Cutting 1,8-naphthoquinodimethane into fragments: lower bounds in the Hubbard model

The molecule is C₁₂H₁₀, with the SMILES [CH2]c1cccc2cccc([CH2])c12. Its 12 carbons, numbered in that order, have one π orbital each, and the 13 bonds are 1–2–…–11, 2–12, 6–12 and 10–12. The Hamiltonian is H = −t Σ hᵢⱼ + U Σ nᵢ↑nᵢ↓, where hᵢⱼ = Σσ (c†ᵢσ cⱼσ + h.c.) hops along a bond. Here t = 1 and U = 3, so energies are in units of t.

We bound E₀, the lowest energy of this finite lattice model with 12 π electrons, using interacting pieces of at most six atoms.

Bounds are rounded outwards (lower ones down, upper ones up), unless marked “about”. Gaps and percentages come from the printed numbers.

From above, the best determinant found, with Sᶻ = 1, gives −7.561 and a Lanczos vector of spin 1 over 853,776 determinants gives E₀ ≤ −8.607, with a hopping energy of −13.5. For a lower bound, put xᵢ = nᵢ − 1 and qᵢ = xᵢ²/2. Since Σxᵢ = 0, the on-site terms equal 3Σqᵢ. If H is cut into pieces, E₀ is at least the sum of their lowest eigenvalues, each taken over all electron numbers N and spins S (Anderson's bound).

Start with the hexagons with linking pieces. A linking piece is a bond that those rings miss, with its neighbours if that makes at most six. Each term is shared equally among those of the four pieces that contain it. Like pieces share a row.

piece | how many | N, S | energy ≥
−h₁₂ − (1/2)(h₂₃ + h₂,₁₂) + 3q₁ + (3/2)(q₂ + q₃) + (3/4)q₁₂ | 2 | 4, 1 | −1.509
−(1/2)(h₂₃ + h₂,₁₂ + h₆,₁₂) − (h₃₄ + h₄₅ + h₅₆) + (3/2)(q₂ + q₃ + q₆) + 3(q₄ + q₅) + (3/4)q₁₂ | 2 | 6, 0 | −3.745

So E₀ ≥ −2×1.509 − 2×3.745 = −10.508. The pieces' ground states disagree: ⟨h₂,₁₂⟩ is 0.82 in {1, 2, 3, 12} but 1.49 in {2, 3, 4, 5, 6, 12} (the symmetry-averaged trial state has 0.88), and ⟨q₃⟩ is 0.040 in {1, 2, 3, 12} but 0.165 in {2, 3, 4, 5, 6, 12} (the trial state has 0.134). Moving a little of a term to the piece where it contributes the higher energy raises the sum.

The next table tunes the shares, then adds a free-electron piece that spans the whole graph (its minimum is −Σ|one-electron levels|), and then lets overlapping pieces trade terms Sᵢ·Sⱼ, xᵢxⱼ and longer hops that cancel in the sum. A piece that lies inside a larger one is dropped.

pieces | how many | atoms in each | equal | tuned | free piece | trades | gap/hopping energy | seconds
bonds | 13 | 2 | −18.59 | −18.52 | −13.30 | −13.30 | 35% | 1.3
stars (an atom and its neighbours) | 10 | 3–4 | −11.24 | −10.04 | −10.04 | −9.91 | 9.7% | 2.0
connected triples | 18 | 3 | −12.51 | −11.61 | −11.04 | −10.97 | 18% | 3.7
hexagons with linking pieces | 4 | 4–6 | −10.51 | −9.89 | −9.80 | −9.65 | 7.7% | 4.3
connected sets of four | 28 | 4 | −12.66 | −9.79 | −9.79 | −9.51 | 6.7% | 10
bonds with all their neighbours | 11 | 4–6 | −11.17 | −9.60 | −9.60 | −9.23 | 4.6% | 15

For the bonds with all their neighbours, the three steps remove 61%, 0% and 14% of the equal shares' gap. The connected sets of four end above the hexagons with linking pieces, although the latter have up to six atoms. Without the free piece, the tuned bonds do worse than simply dropping U, which gives about −15.26.

Here is a whole certificate on the bonds with all their neighbours, with the shares from the column “tuned” rounded. One piece is left with no terms. Copies are images under the symmetry (1↔11, 2↔10, 3↔9, 4↔8, 5↔7). A piece's slack is its mean in the symmetry-averaged trial state less its bound.

piece | copies | N, S | energy ≥ | slack
−0.5(h₁₂ + h₂₃) − 0.3h₂,₁₂ − 0.2h₃₄ + 1.5(q₁ + q₂) + 1.4q₃ + 0.1q₁₂ | 2 | 5, 1/2 | −1.052 | 0.091
−0.5(h₁₂ + h₂,₁₂) − 0.4h₂₃ − 0.2(h₆,₁₂ + h₁₀,₁₂) + 1.5q₁ + 1.6q₂ + 0.2q₃ + 1.3q₁₂ | 2 | tie, 5 to 7 electrons | −1.273 | 0.131
−0.1h₂₃ − 0.4h₃₄ − 0.3h₄₅ − 0.1q₂ + 0.8q₃ + 1.1q₄ + 0.4q₅ | 2 | 4, 0 | −0.683 | 0.072
−0.4h₃₄ − 0.6h₄₅ − 0.2h₅₆ + 0.6q₃ + 2q₄ + 1.5q₅ − 0.2q₆ | 2 | 4, 0 | −0.935 | 0.109
−0.1h₄₅ − 0.4(h₅₆ + h₆₇) − 0.3h₆,₁₂ − 0.1q₄ + 0.9q₅ + 1.7q₆ + 0.2q₇ + 0.1q₁₂ | 2 | 5, 1/2 | −0.889 | 0.125

So E₀ ≥ −2×1.052 − 2×1.273 − 2×0.683 − 2×0.935 − 2×0.889 = −9.664. The slacks of all copies add up to 1.056, which is this certificate's gap up to rounding, and 25% of that lies in the piece on {1, 2, 3, 6, 10, 12} and its image. The best entry in the table of all the cuts gives −9.23 ≤ E₀ ≤ −8.607.